Certifying the spin gap of a C₁₀H₁₀ hydrocarbon with one hexagon in the extended Hubbard model

The molecule is C₁₀H₁₀, with the SMILES C=CC=C1C=CC=CC1=C. Its 10 carbons, numbered in that order, have one π orbital each, and the 10 bonds are 1–2–…–10 and 4–9. The Hamiltonian is H = −t Σ hᵢⱼ + U Σ nᵢ↑nᵢ↓ + V Σ (nᵢ − 1)(nⱼ − 1), where hᵢⱼ = Σσ (c†ᵢσ cⱼσ + h.c.) hops along a bond. Here t = 1, U = 4 and V = 1.5 on the bonds, so energies are in units of t.

For 10 π electrons in this finite lattice model, E(S) is the lowest energy with total spin S. Which spin lies lowest, and by how much?

Bounds are rounded outwards (lower ones down, upper ones up). Gaps and ratios come from the rounded numbers.

The Hückel levels are ±2.231, ±1.549, ±1.253, ±1 and ±0.231, so 10 free electrons close a shell below a gap of 0.462. Atom by atom, the frontier orbitals are (0.45, 0.10, −0.42, −0.20, 0.25, 0.26, −0.19, −0.31, 0.12, 0.54) at −0.231 and (0.45, −0.10, −0.42, 0.20, 0.25, −0.26, −0.19, 0.31, 0.12, −0.54) at 0.231. Atoms 1, 3, 5, 7 and 9 form one sublattice, against five in the other, so Ovchinnikov's rule suggests S = 0. The table has the first four of the six possible spins.

S | multiplets | free electrons | E(S) ≤ (Lanczos vector)
0 | 19,404 | −12.53 | −7.405
1 | 29,700 | −12.07 | −7.150
2 | 12,375 | −10.07 | −5.876
3 | 1,925 | −7.56 | −4.268

The trial states suggest Δ = E(1) − E(0) ≈ 0.255, but a positive lower bound on Δ needs a lower bound on E(1) above −7.405. We minimize ⟨H⟩ over moments for which ⟨A†B⟩ is a positive semidefinite matrix, and verify the dual solution in interval arithmetic. The sector enters as ⟨A†Z⟩ = 0 for Z = Σnᵢ − 10 and the total Sᶻ − S and S⁺, which annihilate a multiplet's top state. Moments are averaged over particle–hole conjugation. Rung 0 draws A and B from 1, cᵢσ, nᵢ, nᵢ↑nᵢ↓, cᵢ↑cᵢ↓ and the spins Sᵢ, and each later rung adds a family, all together with adjoints, spin-rotated images and i ↔ j.

rung | added | moments | seconds | E(0) ≥ | E(1) ≥ | Δ ≥ | Δ ≤
0 | – | 215 and 380 | 0.2 | −12.528 | −12.066 | −4.661 | 5.378
1 | nᵢ↓cᵢ↑ on the 10 atoms | 280 and 515 | 0.3 | −10.697 | −10.312 | −2.907 | 3.547
2 | c†ᵢσ cⱼσ′ and cᵢσ cⱼσ′ on the 10 bonds | 594 and 1260 | 2.3 | −8.206 | −7.825 | −0.420 | 1.056
3 | Sᶻᵢcⱼ↑ + S⁻ᵢcⱼ↓ on the 10 bonds | 820 and 1712 | 4.8 | −8.023 | −7.731 | −0.326 | 0.873
4 | nᵢcⱼ↑ on the 10 bonds | 1178 and 2440 | 12 | −7.862 | −7.560 | −0.155 | 0.712
5 | c†ⱼ↓cᵢ↑cᵢ↓ on the 10 bonds | 1668 and 3432 | 25 | −7.778 | −7.475 | −0.070 | 0.628

No rung proves Δ > 0: the last leaves 0.325 between the bounds on E(1), which is 1.3 times the expected gap. The differences of each rung's two lower bounds, 0.385, 0.381, 0.292, 0.302 and 0.303 from rung 1 on, are only estimates. At rung 3, a rotation-invariant mixture with only ⟨S²⟩ ≥ 2 has 820 moments and gives E(1) ≥ −8.005, a loss of 0.274. Keeping Sᶻ = 1 but dropping the condition on S⁺ gives −7.732, a loss of 0.001.

Some uncertified moments at rung 5, beside the trial states', are:

moment | S = 0, optimum | S = 0, trial | S = 1, optimum | S = 1, trial
⟨Sᶻ₁⟩ | 0.000 | 0.000 | 0.252 | 0.282
⟨Sᶻ₂⟩ | 0.000 | 0.000 | −0.045 | −0.082
⟨Sᶻ₃⟩ | 0.000 | 0.000 | 0.196 | 0.240
⟨Sᶻ₄⟩ | 0.000 | 0.000 | 0.029 | 0.023
⟨Sᶻ₅⟩ | 0.000 | 0.000 | 0.063 | 0.038
⟨Sᶻ₆⟩ | 0.000 | 0.000 | 0.057 | 0.061
⟨Sᶻ₇⟩ | 0.000 | 0.000 | 0.034 | 0.002
⟨Sᶻ₈⟩ | 0.000 | 0.000 | 0.097 | 0.099
⟨h₁₂⟩ | 1.368 | 1.465 | 1.210 | 1.225
⟨h₂₃⟩ | 0.992 | 0.887 | 1.129 | 1.149
⟨h₃₄⟩ | 1.127 | 1.163 | 0.852 | 0.718
⟨h₄₅⟩ | 0.988 | 0.907 | 1.111 | 1.185
⟨h₄₉⟩ | 0.811 | 0.798 | 0.920 | 0.943
⟨h₅₆⟩ | 1.291 | 1.361 | 1.131 | 1.122
⟨h₆₇⟩ | 1.039 | 0.960 | 1.171 | 1.209
⟨h₇₈⟩ | 1.301 | 1.376 | 1.131 | 1.160
electrons per orbital at −1.000 | 1.830 | 1.837 | 1.783 | 1.826
electrons per orbital at −0.231 | 1.416 | 1.545 | 1.080 | 1.033
electrons per orbital at 0.231 | 0.584 | 0.455 | 0.920 | 0.967
electrons per orbital at 1.000 | 0.170 | 0.163 | 0.217 | 0.174

For other values of V the first rungs give these lower bounds on Δ.

V | E(0) ≤ | E(1) ≤ | difference | rung 1 | rung 2 | rung 3 | rung 4
0 | −5.738 | −5.540 | 0.198 | −0.553 | −0.474 | −0.111 | −0.083
0.5 | −6.200 | −5.986 | 0.214 | −1.116 | −0.453 | −0.164 | −0.073
1 | −6.743 | −6.511 | 0.232 | −1.879 | −0.434 | −0.228 | −0.107
2 | −8.290 | −7.991 | 0.299 | −4.210 | −0.536 | −0.518 | −0.283
4 | −22.318 | −18.345 | 3.973 | −3.181 | 2.150 | 2.150 | 2.891